Sharing out the kinetic energy in Be₂HeH₃¹²⁺ as a piece of the simple cubic lattice

Nuclei 1–6, of charges 1, 1, 2, 1, 4, 4, are fixed at (0,0,1), (1,0,0), (1,0,1), (1,1,1), (2,0,0) and (2,1,1), in units of 0.5. An electron in ℝ³, at distances r₁, …, r₆ from them, has H = −½Δ − 1/r₁ − 1/r₂ − 2/r₃ − 1/r₄ − 4/r₅ − 4/r₆ in atomic units. How well do fragments of fewer than 6 nuclei bound its ground energy E from below?

Bounds are rounded outwards (lower ones down, upper ones up). Gaps, and the percentages of them closed, come from the printed bounds.

The point group Cs makes the sites within {2,4} and {5,6} equivalent. The distances are
site | to 1 | to 2 | to 3 | to 4 | to 5 | to 6
1 | 0 | 0.707 | 0.5 | 0.707 | 1.12 | 1.12
2 | 0.707 | 0 | 0.5 | 0.707 | 0.5 | 0.866
3 | 0.5 | 0.5 | 0 | 0.5 | 0.707 | 0.707
5 | 1.12 | 0.5 | 0.707 | 0.866 | 0 | 0.707

If H is an average of Hamiltonians with charges on fewer sites, E is at least the average of their ground energies, since H's ground state is a trial state for each of these fragments. If each fragment's weight is shared among its images under Cs, it's enough to match the total charges 1 on {1}, 2 on {2,4}, 2 on {3} and 8 on {5,6}. Single atoms do best with charge 13 each and the weights 1/13, 2/13, 2/13 and 8/13, which gives E ≥ −84.5. For more sites, a search with linear programs picks weights, and charges in steps of 1. Beyond pairs it skips some sets of sites, favouring the most spread out. Pairs are certified in spheroidal coordinates, larger fragments by Birman–Schwinger.

With nearest-neighbour pairs:
−½Δ − 5/r₁ − 10/r₃ (sites 0.5 apart) ≥ −60.13, weight 1/5
−½Δ − 2/r₂ − 10/r₅ (sites 0.5 apart) ≥ −54.02, weight 2/5
−½Δ − 3/r₂ − 10/r₅ ≥ −56.04, weight 2/5
The charges add up: (1/5)(5) = 1 on {1}; (2/5)(2) + (2/5)(3) = 2 on {2,4}; (1/5)(10) = 2 on {3}; (2/5)(10) + (2/5)(10) = 8 on {5,6}. So E ≥ −(1/5)(60.13) − (2/5)(54.02) − (2/5)(56.04) ≥ −56.05.

With all pairs:
−½Δ − 6/r₁ − 6/r₅ (sites 1.12 apart) ≥ −23.62, weight 1/6
−½Δ − 6/r₂ − 6/r₆ (sites 0.866 apart) ≥ −25.70, weight 1/3
−½Δ − 7/r₃ − 7/r₅ (sites 0.707 apart) ≥ −35.64, weight 2/7
−½Δ − 7/r₅ − 7/r₆ (sites 0.707 apart) ≥ −35.64, weight 3/14
The charges add up: (1/6)(6) = 1 on {1}; (1/3)(6) = 2 on {2,4}; (2/7)(7) = 2 on {3}; (1/6)(6) + (1/3)(6) + (2/7)(7) + (3/14)(14) = 8 on {5,6}. So E ≥ −(1/6)(23.62) − (1/3)(25.70) − (2/7)(35.64) − (3/14)(35.64) ≥ −30.33.

With triples:
−½Δ − 4/r₁ − 4/r₅ − 4/r₆ (sites 1.12, 1.12, 0.707 apart) ≥ −18.79, weight 1/4
−½Δ − 4/r₂ − 5/r₄ − 4/r₅ (sites 0.707, 0.5, 0.866 apart) ≥ −25.24, weight 2/13
−½Δ − 4/r₂ − 4/r₅ − 5/r₆ (sites 0.5, 0.866, 0.707 apart) ≥ −25.24, weight 2/13
−½Δ − 4/r₃ − 4/r₅ − 4/r₆ (sites 0.707, 0.707, 0.707 apart) ≥ −22.03, weight 11/52
−½Δ − 5/r₃ − 5/r₅ − 5/r₆ ≥ −29.74, weight 3/13
The charges add up: (1/4)(4) = 1 on {1}; (2/13)(9) + (2/13)(4) = 2 on {2,4}; (11/52)(4) + (3/13)(5) = 2 on {3}; (1/4)(8) + (2/13)(4) + (2/13)(9) + (11/52)(8) + (3/13)(10) = 8 on {5,6}. So E ≥ −(1/4)(18.79) − (2/13)(25.24) − (2/13)(25.24) − (11/52)(22.03) − (3/13)(29.74) ≥ −23.99.

With quadruples:
−½Δ − 2/r₁ − 3/r₃ − 4/r₅ − 4/r₆ (sites 0.5, 1.12, 1.12, 0.707, 0.707, 0.707 apart) ≥ −22.09, weight 2/7
−½Δ − 3/r₁ − 2/r₃ − 4/r₅ − 4/r₆ ≥ −21.21, weight 1/7
−½Δ − 1/r₂ − 3/r₃ − 4/r₅ − 4/r₆ (sites 0.5, 0.5, 0.866, 0.707, 0.707, 0.707 apart) ≥ −21.74, weight 2/7
−½Δ − 3/r₂ − 3/r₄ − 4/r₅ − 4/r₆ (sites 0.707, 0.5, 0.866, 0.866, 0.5, 0.707 apart) ≥ −25.62, weight 2/7
The charges add up: (2/7)(2) + (1/7)(3) = 1 on {1}; (2/7)(1) + (2/7)(6) = 2 on {2,4}; (2/7)(3) + (1/7)(2) + (2/7)(3) = 2 on {3}; (2/7)(8) + (1/7)(8) + (2/7)(8) + (2/7)(8) = 8 on {5,6}. So E ≥ −(2/7)(22.09) − (1/7)(21.21) − (2/7)(21.74) − (2/7)(25.62) ≥ −22.88.

All 6 nuclei together, with 10 Sturmian shells each, give −22.641 ≤ E ≤ −22.544 in 1.8 s. Gaps are measured from −22.544.
fragments | site sets tried | lower | gap/(−E) | previous gap closed | added time
atoms | 4 | −84.5 | 275% | – | –
nearest-neighbour pairs | 3 | −56.05 | 149% | 46% | 0.3 s
all pairs | 9 | −30.33 | 35% | 77% | 0.6 s
triples | 10 | −23.99 | 6.4% | 81% | 17 s
quadruples | 7 | −22.88 | 1.5% | 77% | 22 s

By weight, the chosen pairs are 0.829 apart, against 0.714 over all 15 pairs. Searching again without one pair and its equivalents takes −30.33 to −38.08 for {5,6}, −32.69 for {3,5}, −31.42 for {1,5} and −31.07 for {2,6}. The pair bound lets each fragment choose its own state, with these uncertified moments:
state | ⟨−½Δ⟩ | ⟨1/r⟩ at 1 | ⟨1/r⟩ at 2,4 | ⟨1/r⟩ at 3 | ⟨1/r⟩ at 5,6
{1,5}, charges 6, 6 | 17.0 | 3.38 | – | – | 3.38
{2,6}, charges 6, 6 | 16.0 | – | 3.47 | – | 3.47
{3,5}, charges 7, 7 | 21.6 | – | – | 4.09 | 4.09
{5,6}, charges 7, 7 | 21.6 | – | – | – | 4.09
all 6 | 7.5 | 1.06 | 1.82 | 1.86 | 2.71
On average they pay 19.0 of kinetic energy for 49.3 of attraction, where the real state pays 7.5 for 30.0.